Choosing N-representability conditions beyond P, Q and G: 7 electrons in 9 orbitals of VAl⁻ at 3.80 Å

VAl⁻, with its nuclei 3.80 Å apart along z. We keep 7 electrons in 9 localized ROHF/def2-TZVP orbitals of the quartet, and freeze the other 30. Filled in the mean field: 1 = s(Al), 2 = s(V). Half filled: 3 = dπ(V), 4 = pz(Al), 5 = p(Al). Empty: 6 = p′(Al), 7 = outer σ(V–Al), 8 = outer σ′(V–Al), 9 = outer π(V–Al). Outer orbitals lie beyond the valence shells.

H = Σ h_pq E_pq + ½ Σ (pq|rs)(E_pq E_rs − δ_qr E_ps), where E_pq = a_p†a_q + b_p†b_q, and a and b annihilate up and down electrons. Our bounds are for this finite model, defined by these rounded integrals, with h_pq = h_qp, (pq|rs) = (qp|rs) = (rs|pq) and all others zero. Repulsion integrals under 10 were replaced by their mean field. All energies are in millihartree.
h11 = −1415, h22 = −1165, h33 = −1581, h44 = −1193, h55 = −1121, h66 = −1168, h77 = −987, h88 = −913, h99 = −1004, h12 = −63, h14 = 94, h17 = 42, h18 = −45, h24 = 111, h27 = −193, h28 = −104, h36 = 1, h47 = −10, h48 = −69, h59 = 67, h78 = 146
(11|11) = 330, (11|22) = 126, (11|33) = 140, (11|44) = 255, (11|55) = 274, (11|66) = 306, (11|77) = 162, (11|88) = 150, (11|99) = 215, (22|22) = 241, (22|33) = 306, (22|44) = 157, (22|55) = 124, (22|66) = 122, (22|77) = 204, (22|88) = 210, (22|99) = 179, (33|33) = 744, (33|44) = 191, (33|55) = 137, (33|66) = 134, (33|77) = 279, (33|88) = 275, (33|99) = 219, (44|44) = 241, (44|55) = 218, (44|66) = 234, (44|77) = 179, (44|88) = 164, (44|99) = 209, (55|55) = 260, (55|66) = 251, (55|77) = 150, (55|88) = 141, (55|99) = 203, (66|66) = 312, (66|77) = 152, (66|88) = 143, (66|99) = 198, (77|77) = 202, (77|88) = 183, (77|99) = 182, (88|88) = 202, (88|99) = 172, (99|99) = 212
(14|14) = 50, (15|15) = 54, (16|16) = 66, (17|17) = 11, (18|18) = 10, (19|19) = 14, (24|24) = 18, (27|27) = 32, (28|28) = 33, (29|29) = 25, (45|45) = 13, (46|46) = 13, (47|47) = 26, (48|48) = 20, (49|49) = 25, (56|56) = 15, (59|59) = 30, (78|78) = 14
(11|12) = 13, (11|14) = 11, (11|17) = −18, (11|18) = 26, (11|24) = −32, (11|27) = 16, (11|47) = 43, (11|48) = −19, (11|59) = 10, (11|78) = −40, (22|14) = −28, (22|24) = 10, (22|27) = 32, (22|28) = 36, (22|47) = −29, (22|48) = 37, (22|59) = −26, (33|14) = −38, (33|18) = −11, (33|27) = 88, (33|28) = 68, (33|36) = −12, (33|47) = −43, (33|48) = 60, (33|59) = −34, (44|12) = 11, (44|14) = −10, (44|24) = −29, (44|27) = 27, (44|47) = 17, (44|78) = −33, (55|12) = 11, (55|17) = −16, (55|18) = 20, (55|24) = −26, (55|27) = 15, (55|47) = 31, (55|48) = −11, (55|78) = −31, (66|12) = 12, (66|17) = −18, (66|18) = 25, (66|24) = −29, (66|27) = 14, (66|47) = 38, (66|48) = −16, (66|78) = −35, (77|14) = −23, (77|27) = 35, (77|28) = 14, (77|47) = −20, (77|48) = 24, (77|59) = −21, (77|78) = −11, (88|14) = −17, (88|27) = 22, (88|28) = 37, (88|47) = −13, (88|48) = 26, (88|59) = −15, (99|14) = −11, (99|24) = −19, (99|27) = 32, (99|48) = 10, (99|59) = −11, (99|78) = −21
(14|17) = 16, (14|47) = 17, (14|48) = −18, (14|59) = 33, (15|49) = 30, (19|45) = 13, (24|27) = −12, (24|28) = 16, (24|78) = 11, (27|48) = 11, (47|48) = −19, (47|59) = 13, (48|59) = −14

How cheaply can we bound the energy E of the lowest quartet to within 1? The variational 2-RDM (two-electron reduced density matrix) lower bound, or bootstrap, is a semidefinite program. Its unknowns are the one- and two-body moments (expectation values), and it minimizes ⟨H⟩ under conditions that the true state meets. The moments that it finds, the minimizer, need not be those of any state. They can be taken real, and averaged over spin rotations and the changes of orbitals' signs that leave H unchanged. For an open shell, averaging over rotations makes the program smaller but the bound weaker. We start with the sum rules ⟨N⟩ = 7, ⟨E_pq N⟩ = 7⟨E_pq⟩ and ⟨S²⟩ = 15/4, and with ⟨O†O⟩ ≥ 0 for every O that removes two electrons (the P condition), adds two (Q) or moves one (G). At each step we try further conditions, going on to larger ones, up to a limit, if none gains much. We shortlist them by their results, and from that list keep the cheapest that meets the target, or else the cheapest that gains at least nine tenths as much as the best.

For orbital 1, say, α1 = a1†a1, β1 = b1†b1, α1′ = 1 − α1, n1 = E11, m1 = 2 − n1, q1 = n1 − 1, S1 is its spin, and z1, s1 and d1 project on zero, single and double occupation. A configuration lists the number of electrons in each orbital. The upper bound comes from a trial state, here the lowest quartet eigenvector, at −5082.53. Its main configurations, with their weights rounded down, are 221110000 94.3%, 021112000 2.0%, 121020001 0.60%, 121200001 0.59%, 201110200 0.42%, 201110020 0.38%. Numbers are computed in floating point unless they are called proved. Proved bounds are rounded outwards. Unproved energies and gains can be off by 1 in their last digit, as we round them so that they add up. Working uses the printed numbers, an expectation value given without working uses the unrounded moments, and a 0 may be a small number rounded.

Step 1. P, Q and G give −5102.62, which leaves a gap of 20.09. We show a few of the moments, rounded, in units of 10⁻³. We mostly pick ones that differ a lot from the trial state's, or that a test below depends on.
moment | meaning | trial state | minimizer
d9 | outer π(V–Al) doubly occupied | 2 | 17
n6 | electrons in p′(Al) | 41 | 121
s4 | pz(Al) singly occupied | 980 | 912
z1 | s(Al) empty | 22 | 57
S5·S6 | spin correlation of p(Al) and p′(Al) | 0 | 30
S5·S9 | spin correlation of p(Al) and outer π(V–Al) | 0 | −14
E61² | a pair from s(Al) to p′(Al) | −281 | −412
Against the trial state, the minimizer changes the terms of H that move no electrons by +28.7. Among the others, it saves most on moving a pair from s(Al) to p′(Al) (−8.7), then two electrons from s(Al) and p(Al) to pz(Al) and outer π(V–Al) (−6.2), then two electrons from s(Al) and pz(Al) to p(Al) and outer π(V–Al) (−5.3).

Erdahl's T1 condition is ⟨O†O + OO†⟩ ≥ 0 for any sum O of products of three annihilators. The three-body terms cancel. T2 is like T1, but for products of a creator followed by two annihilators. The negative eigenvalues of the whole T1 matrix, over spin orbitals, add up to −912 in those units, with most weight on products of the orbitals 146 (8%), 156 (7%), 345 (4%) and 266 (4%). Those of T2 add up to −4967, led by 1†26 (3%), 1†14 (2%), 1†19 (2%) and 9†19 (2%).

To find the numbered tests, we scan thousands of simple inequalities at the minimizer, and pick a few that it breaks, favouring short ones with a large estimated gain.

(1) The spin of outer π(V–Al) can't pair fully with pz(Al) and p(Al) at once. They have spin j ≤ 1, and its product with a spin ½ is at least −(j + 1)/2. So S9·(S4 + S5) ≥ −s9.
⟨s9 + S4·S9 + S5·S9⟩ = 5 + (−12) + (−14) = −21, which is impossible. The trial state gives 14.5.

(2) An odd number of electrons in p(Al) leaves a net spin. With Y = q5 and T = 2 S1 − S5, Y + 2Tz is odd, so its square is at least 1, and averaging over rotations gives 3Y² + 4T² ≥ 3.
⟨Y²⟩ = ⟨1 − s5⟩ = 1000 − 936 = 64
⟨T²⟩ = ⟨3 s1 + ¾ s5 − 4 S1·S5⟩ = 3(3) + ¾(936) − 4(12) = 663
⟨3Y² + 4T² − 3⟩ = 3(64) + 4(663) − 3000 = −156, which is impossible. The trial state gives 195.

(3) The spin of p(Al) can couple to p′(Al) only while that holds one electron, and S5·S6 is −¾ in a singlet and ¼ in a triplet. So S5·S6 ≤ ¼ s6.
⟨¼ s6 − S5·S6⟩ = ¼(30) − 30 = −22.5, which is impossible. The trial state gives 0.

T2′ extends T2 by letting each of its two squares add its own single annihilators, on any of the same orbitals, to O. Braces limit O to some orbitals. Three sets in braces give the orbitals for each of O's three factors. We can ask that a few orbitals have a positive reduced density matrix, with only the electron numbers and spins that the other orbitals can complete. Its higher moments are new unknowns, shared with any other condition on those orbitals.
A condition's cost is its number of Lagrange multipliers: one for an equation or inequality, and r(r + 1)/2 for each spin block with r rows, which makes 10044 for P, Q and G. Its least eigenvalue is that of its matrix at the current minimizer, in the moments' units, with a row for each distinct product of operators. Its gain is the rise in the bound when we add it and solve again. A density matrix has a row for each allowed state. Higher moments are chosen to make the least eigenvalue as large as possible, even where kept conditions share them.
To search for good orbitals for a type of condition, we estimate the gains of many choices, solve with up to three of the most promising, and list the best. Other candidates may just take the orbitals of a numbered test. In all we solve with 19 conditions, and list 12. From a long list like this one we also drop some at random, but never the best of all.
condition | cost | least eigenvalue | gain
density matrix of {1,5} | 15 | −5.5 | 0.27
density matrix of {5,6} | 15 | −11 | 0.74
T1 on {6}{1,9}{4,5} | 46 | −30 | 1.98
(2) for every choice of orbitals | 72 | – | 0.46
density matrix of {1,5,6} | 104 | −2.8 | 1.04
density matrix of {4,5,9} | 104 | −0.67 | 0.45
T2′ on {1}†{1,9}{4,5} | 146 | −28 | 1.19
(1) for every choice of orbitals | 252 | – | 0.56
density matrices of {1,2,6}, {1,5,6} and {5,6,9} | 312 | −2.9 | 2.16
density matrices of {1,2,5}, {1,2,6}, {1,5,6} and {5,6,9} | 416 | −2.9 | 2.25
T1 on {1,4,5,6,9} | 875 | −30 | 3.08
T2 on {1,2,8,9}†{1,9}{2,4,5} | 1476 | −36 | 3.50
We keep T2 on {1,2,8,9}†{1,9}{2,4,5}, and the gap falls to 16.59.

Step 2.
moment | meaning | trial state | minimizer
n6 | electrons in p′(Al) | 41 | 107
z1 | s(Al) empty | 22 | 41
m1n6 | holes in s(Al) times electrons in p′(Al) | 83 | 166
S4·S8 | spin correlation of pz(Al) and outer σ′(V–Al) | −1 | −14
E41E95 | electrons from s(Al) to pz(Al) and from p(Al) to outer π(V–Al) | −77 | −150

The negative eigenvalues of T1 add up to −720, led by 146 (9%), 136 (5%), 156 (5%) and 266 (4%). Those of T2 add up to −4052, led by 1†14 (2%), 1†26 (2%), 5†16 (1%) and 1†13 (1%).

(4) This tests the spins and occupations of s(Al), p(Al) and p′(Al) with the T2 operators u = b5†a1b6, v = a5†a1a6 and w = b5†b1a6, writing (u,v) for ⟨u†v + vu†⟩.
(u,u) = ⟨α1β5′β6 + α1′β5β6′⟩ = ⟨¼ m1 + ¼ n6 + ¼ m1q5 − ¼ m1n6 − ¼ q5n6 + ⅓ S1·S5 − ⅓ S1·S6 − ⅓ S5·S6⟩ = ¼(102) + ¼(107) + ¼(−24) − ¼(166) − ¼(−6) + ⅓(−8) − ⅓(9) − ⅓(25) = −7.75, which is already impossible
(v,v) = ⟨α1α5′α6 + α1′α5α6′⟩ = ⟨¼ m1 + ¼ n6 + ¼ m1q5 − ¼ m1n6 − ¼ q5n6 − ⅓ S1·S5 + ⅓ S1·S6 − ⅓ S5·S6⟩ = ¼(102) + ¼(107) + ¼(−24) − ¼(166) − ¼(−6) − ⅓(−8) + ⅓(9) − ⅓(25) ≈ 3.6
(w,w) = ⟨β1β5′α6 + β1′β5α6′⟩ = ⟨¼ m1 + ¼ n6 + ¼ m1q5 − ¼ m1n6 − ¼ q5n6 − ⅓ S1·S5 − ⅓ S1·S6 + ⅓ S5·S6⟩ = ¼(102) + ¼(107) + ¼(−24) − ¼(166) − ¼(−6) − ⅓(−8) − ⅓(9) + ⅓(25) = 14.25
(u,v) = ⟨a5†b6†b5a6⟩ = ⟨−⅔ S5·S6⟩ = −⅔(25) ≈ −16.7
(u,w) = ⟨−a1†b6†b1a6⟩ = ⟨⅔ S1·S6⟩ = ⅔(9) = 6
(v,w) = ⟨a1†b5†b1a5⟩ = ⟨−⅔ S1·S5⟩ = −⅔(−8) ≈ 5.3
For O = 2u + v − w, (O,O) = 4(−7.75) + 3.6 + 14.25 + 4(−16.7) − 4(6) − 2(5.3) ≈ −115, which is impossible. The trial state gives 32.

(5) An odd number of electrons in pz(Al) leaves a net spin. With Y = q4 and T = S4 + 2 S7 + 2 S8, Y + 2Tz is odd, so 3Y² + 4T² ≥ 3.
⟨Y²⟩ = ⟨1 − s4⟩ = 1000 − 925 = 75
⟨T²⟩ = ⟨¾ s4 + 3 s7 + 3 s8 + 4 S4·S7 + 4 S4·S8 + 8 S7·S8⟩ = ¾(925) + 3(12) + 3(9) + 4(−13) + 4(−14) + 8(−3) ≈ 625
⟨3Y² + 4T² − 3⟩ = 3(75) + 4(625) − 3000 = −275, which is impossible. The trial state gives 106. Mixing in 275/381 ≈ 72% of the trial state would repair it, so alone it can close at most that much of the gap.

(6) The spin of p′(Al) can couple to s(Al) only while that holds one electron. So S1·S6 ≤ ¼ s1.
⟨¼ s1 − S1·S6⟩ = ¼(20) − 9 = −4, which is impossible. The trial state gives 4.4. So alone it can close at most 4/8.4 ≈ 48% of the gap.

Doublet or quartet limits O to that spin.
We solve with 14 conditions, and list 10.
condition | cost | least eigenvalue | gain
(5) alone | 1 | – | 0.20
(6) alone | 1 | – | 0.20
(4) with any coefficients | 6 | −22 | 0.40
density matrix of {1,6} | 15 | −2.0 | 0.20
density matrix of {4,7,8} | 104 | −0.68 | 0.59
density matrices of {1,3,6}, {1,5,6}, {1,6,7} and {4,7,8} | 416 | −2.0 | 1.78
density matrix of {1,4,5,9} | 879 | −0.51 | 4.12
T1 on {1,6}{1,4,5,6}{1,7,8,9} | 1143 | −21 | 2.31
quartet T2 on {1,2,4,7,8} | 1275 | −18 | 2.10
T2′ on {1,7,8}†{1,4,7}{4,7,8} | 1446 | −16 | 1.36
We keep the density matrix of {1,4,5,9}, and the gap falls to 12.47.

Step 3.
moment | meaning | trial state | minimizer
s4 | pz(Al) singly occupied | 980 | 906
s5 | p(Al) singly occupied | 986 | 929
S4·S8 | spin correlation of pz(Al) and outer σ′(V–Al) | −1 | −14
S5·S6 | spin correlation of p(Al) and p′(Al) | 0 | 23
E61² | a pair from s(Al) to p′(Al) | −281 | −346

The negative eigenvalues of T1 add up to −665, led by 146 (10%), 136 (6%), 345 (5%) and 156 (4%). Those of T2 add up to −3260, led by 1†14 (2%), 1†26 (2%), 4†34 (1%) and 7†47 (1%).

(7) While p(Al) holds one electron, the other orbitals have spin 1 or 2, to make 3/2 in all. Then S5·S = ½(S² + S5² − (S − S5)²) is 5/4 or −¾. So S5·S ≤ (5/4) s5.
⟨S5·S⟩ = ⟨¾ s5 + S1·S5 + S2·S5 + S3·S5 + S4·S5 + S5·S6 + S5·S7 + S5·S8 + S5·S9⟩ = ¾(929) + (−1) + 13 + 237 + 225 + 23 + 1 + 0 + (−2) ≈ 1193
⟨(5/4) s5 − S5·S⟩ = (5/4)(929) − 1193 ≈ −32, which is impossible. The trial state gives 0.

(8) W = 2 S4·S8 + S1·S8 vanishes unless outer σ′(V–Al) has an unpaired electron. If only orbital 4 has one too, W ≥ −3/2, and if only 1 has, W ≥ −¾. If both have, W is ¾ in the quartet and −¾ ± ½√3 in the doublets. So, rounding down, W ≥ −(13/8) s8.
⟨(13/8) s8 + 2 S4·S8 + S1·S8⟩ = (13/8)(9) + 2(−14) + (−5) ≈ −18.4, which is impossible. The trial state gives 8.2.

We solve with 19 conditions, and list 12.
condition | cost | least eigenvalue | gain
(7) for every choice of orbitals | 9 | – | 0.55
density matrix of {1,4,8} | 104 | −0.62 | 0.69
density matrix of {1,5,6} | 104 | −1.7 | 0.78
quartet T2 on {1,7,8}†{1,7,8}{4,7,8} | 171 | −17 | 1.38
density matrices of {1,5,6}, {2,4,7} and {4,7,8} | 312 | −1.7 | 1.90
T1 on {6}{2,4,5}{1,7,8,9} | 378 | −24 | 1.42
T2′ on {1,7,8}†{1,4}{4,7,8} | 981 | −17 | 1.53
T1 on {1,6}{1,4,5,6}{1,7,8,9} | 1143 | −25 | 1.96
density matrices of {1,4,7,8} and {2,4,7,8} | 1758 | −0.38 | 4.37
T2 on {1,2,7,8}†{4,7}{1,2,4,8} | 2236 | −17 | 2.07
T1 on {1,2,4,6,7,8} | 2695 | −24 | 2.03
T2′ on {1,4,7,8}†{4,8}{1,2,7,8} | 2891 | −17 | 1.78
We keep the density matrices of {1,4,7,8} and {2,4,7,8}, and the gap falls to 8.10.

Step 4. The unit is now 10⁻⁴.
moment | meaning | trial state | minimizer
s4 | pz(Al) singly occupied | 9797 | 8981
S3·S6 | spin correlation of dπ(V) and p′(Al) | 0 | −447
S4·S6 | spin correlation of pz(Al) and p′(Al) | 0 | 217
S5·S6 | spin correlation of p(Al) and p′(Al) | 0 | 210
E61² | a pair from s(Al) to p′(Al) | −2811 | −3233
Against the trial state, the minimizer changes the terms of H that move no electrons by +18.1. Among the others, it saves most on moving a pair from s(Al) to p′(Al) (−2.8), then two electrons from s(Al) and p(Al) to pz(Al) and outer π(V–Al) (−2.0), then an electron from s(Al) to outer σ′(V–Al) (−1.7).

The negative eigenvalues of T1 add up to −4769, led by 136 (10%), 146 (10%), 345 (5%) and 156 (5%). Those of T2 add up to −21650, led by 3†16 (2%), 6†46 (2%), 6†36 (2%) and 6†56 (2%).

(9) Let T = S3 + S6, the spin of dπ(V) and p′(Al), and R = S − T. They must couple to spin 3/2, so T·S = ½(S² + T² − R²) is 0 if T² = 0, and otherwise has these ranges: T² = ¾, −¾ to 5/4; T² = 2, −3/2 to 5/2. So 1 + 2 T² − 2 T·S ≥ 0.
⟨T·R⟩ = ⟨S1·S3 + S2·S3 + S3·S4 + S3·S5 + S3·S7 + S3·S8 + S3·S9 + S1·S6 + S2·S6 + S4·S6 + S5·S6 + S6·S7 + S6·S8 + S6·S9⟩ = 205 + 112 + 2415 + 2370 + 69 + 54 + 83 + 86 + (−1) + 217 + 210 + 30 + 25 + 42 = 5917
With T·S = T² + T·R, ⟨1 + 2 T² − 2 T·S⟩ = ⟨1 − 2 T·R⟩ = 10000 − 2(5917) = −1834, which is impossible. The trial state gives 0.

We solve with 15 conditions, and list 12.
condition | cost | least eigenvalue | gain
(9) alone | 1 | – | 0.50
density matrices of {1,3,6}, {1,5,6}, {3,4,6} and {3,5,6} | 416 | −35 | 1.23
density matrix of {1,3,4,6} | 879 | −9.4 | 0.93
T1 on {5,6}{3,4,6}{1,3,8,9} | 1074 | −237 | 0.98
T2 on {1,2,7,8}†{4,7}{1,2,4,8} | 2236 | −23 | 0.04
T1 on {1,4,5,6,7,8,9} | 6958 | −200 | 1.11
T2′ on {1,2,3,4,5,6}†{3,6}{1,2,3,4,5} | 9486 | −524 | 0.66
quartet T2 on {1,2,3,4,6,7}†{1,3,4,6,7,8,9}{2,3,4,6,7,8,9} | 14196 | −92 | 0.36
T1 on {1,2,3,4,5,6,8,9} | 15792 | −252 | 1.32
T2′ on {1,2,4,6,7,8} | 30201 | −283 | 1.79
all of T1 | 32490 | −257 | 2.21
T2′ on {1,2,3,4,5,6}†{1,2,3,4,6}{1,2,3,5,6,7} | 46041 | −529 | 1.40
The last addition has cut the gain of T2 on {1,2,7,8}†{4,7}{1,2,4,8} from 2.07 to 0.04. We keep all of T1, and the gap falls to 5.89.

Step 5.
moment | meaning | trial state | minimizer
q5 | excess electrons in p(Al) | −20 | −246
s4 | pz(Al) singly occupied | 9797 | 9446
s5 | p(Al) singly occupied | 9855 | 9530
E92² | a pair from s(V) to outer π(V–Al) | −732 | −1250
E41E95 | electrons from s(Al) to pz(Al) and from p(Al) to outer π(V–Al) | −774 | −1025

The negative eigenvalues of T2 add up to −4358, led by 2†12 (3%), 2†27 (3%), 2†25 (2%) and 1†14 (2%).

We solve with 5 conditions, and list 4.
condition | cost | least eigenvalue | gain
density matrices of {1,2,4}, {2,4,5}, {3,5,6} and {3,7,8} | 416 | −4.6 | 0.16
density matrix of {1,2,4,7} | 879 | −0.97 | 0.57
T2′ on {1,2,4,6,7,8} | 30201 | −94 | 0.60
T2′ on {1,2,4,5,7,8,9}†{1,2,4,5,7}{1,2,4,8,9} | 54362 | −132 | 2.80
We keep T2′ on {1,2,4,5,7,8,9}†{1,2,4,5,7}{1,2,4,8,9}, and the gap falls to 3.09.

Step 6.
moment | meaning | trial state | minimizer
q3 | excess electrons in dπ(V) | 0 | 62
q5 | excess electrons in p(Al) | −20 | −194
s5 | p(Al) singly occupied | 9855 | 9626
m1q3 | holes in s(Al) times excess electrons in dπ(V) | 0 | −41
E41E95 | electrons from s(Al) to pz(Al) and from p(Al) to outer π(V–Al) | −774 | −915

The negative eigenvalues of T2 add up to −1720, led by 4†34 (3%), 6†56 (3%), 6†27 (3%) and 6†33 (3%).

(10) An orbital that is empty or doubly occupied acts as a spin ½ (Anderson's pseudospin), which adding a pair flips. W = ¼[(n1 − 1)(n3 − 1) − (E13² + E31²)] is a product of the pseudospins of s(Al) and dπ(V). It is ¼ or −¾ if neither is singly occupied, and otherwise 0. So W ≤ ¼(1 − s3).
⟨¼(1 − s3) − W⟩ = ⟨¼ − ¼ q3 − ¼ s3 + ¼ m1q3 + ½ E31²⟩ = 2500 − ¼(62) − ¼(9932) + ¼(−41) + ½(−3) = −10.25, which is impossible. The trial state gives 0.

We solve with 7 conditions, and list 6.
condition | cost | least eigenvalue | gain
(10) alone | 1 | – | 0.02
density matrix of {1,3} | 15 | −5.0 | 0.02
density matrices of {1,2,3}, {1,3,4}, {1,3,6} and {1,3,8} | 416 | −2.6 | 0.15
density matrix of {1,3,5,6} | 879 | −1.6 | 0.29
T2′ on {1,4,5,6,7}†{3,4,5}{1,3,6,7} | 9668 | −70 | 0.08
T2′ on {1,2,4,6,7,8} | 30201 | −23 | 0.02
We keep the density matrix of {1,3,5,6}, and the gap falls to 2.80.

In one more step we solve with 6 conditions, but the one that we would keep narrows the gap by only 2%. We stop without it.

These six additions cost 91844, and fall short of the target. Leaving out each addition in turn would lose 0.00, 0.26, 0.17, 0.43, 2.88 and 0.29. For comparison, P, Q and G would leave 11.58 with all of T1 at a cost of 32490, or 1.01 with all of T2′ at a cost of 332028.

For the member of the multiplet with Sz = S, which S₊ annihilates, instead of the average over rotations, P, Q and G alone would cost 29151 and leave an energy gap of 6.82.

For the conditions that we kept, the Lagrange multipliers write H as a constant plus terms with nonnegative expectation values (a sum-of-squares certificate, too long to print). Rounding them and the trial state, checking in exact arithmetic and rounding the result outwards proves −5085.34 ≤ E ≤ −5082.53.
Evaluating the certificate in the trial state shows where the remaining gap is, rounded so as to add up: 0.05 in P, 0.27 in Q, 0.95 in G, 0.15 in the density matrix of {1,4,5,9}, 0.09 in the density matrices of {1,4,7,8} and {2,4,7,8}, 0.21 in all of T1, 0.98 in T2′ on {1,2,4,5,7,8,9}†{1,2,4,5,7}{1,2,4,8,9} and 0.10 in the density matrix of {1,3,5,6}. The other condition has under 0.01.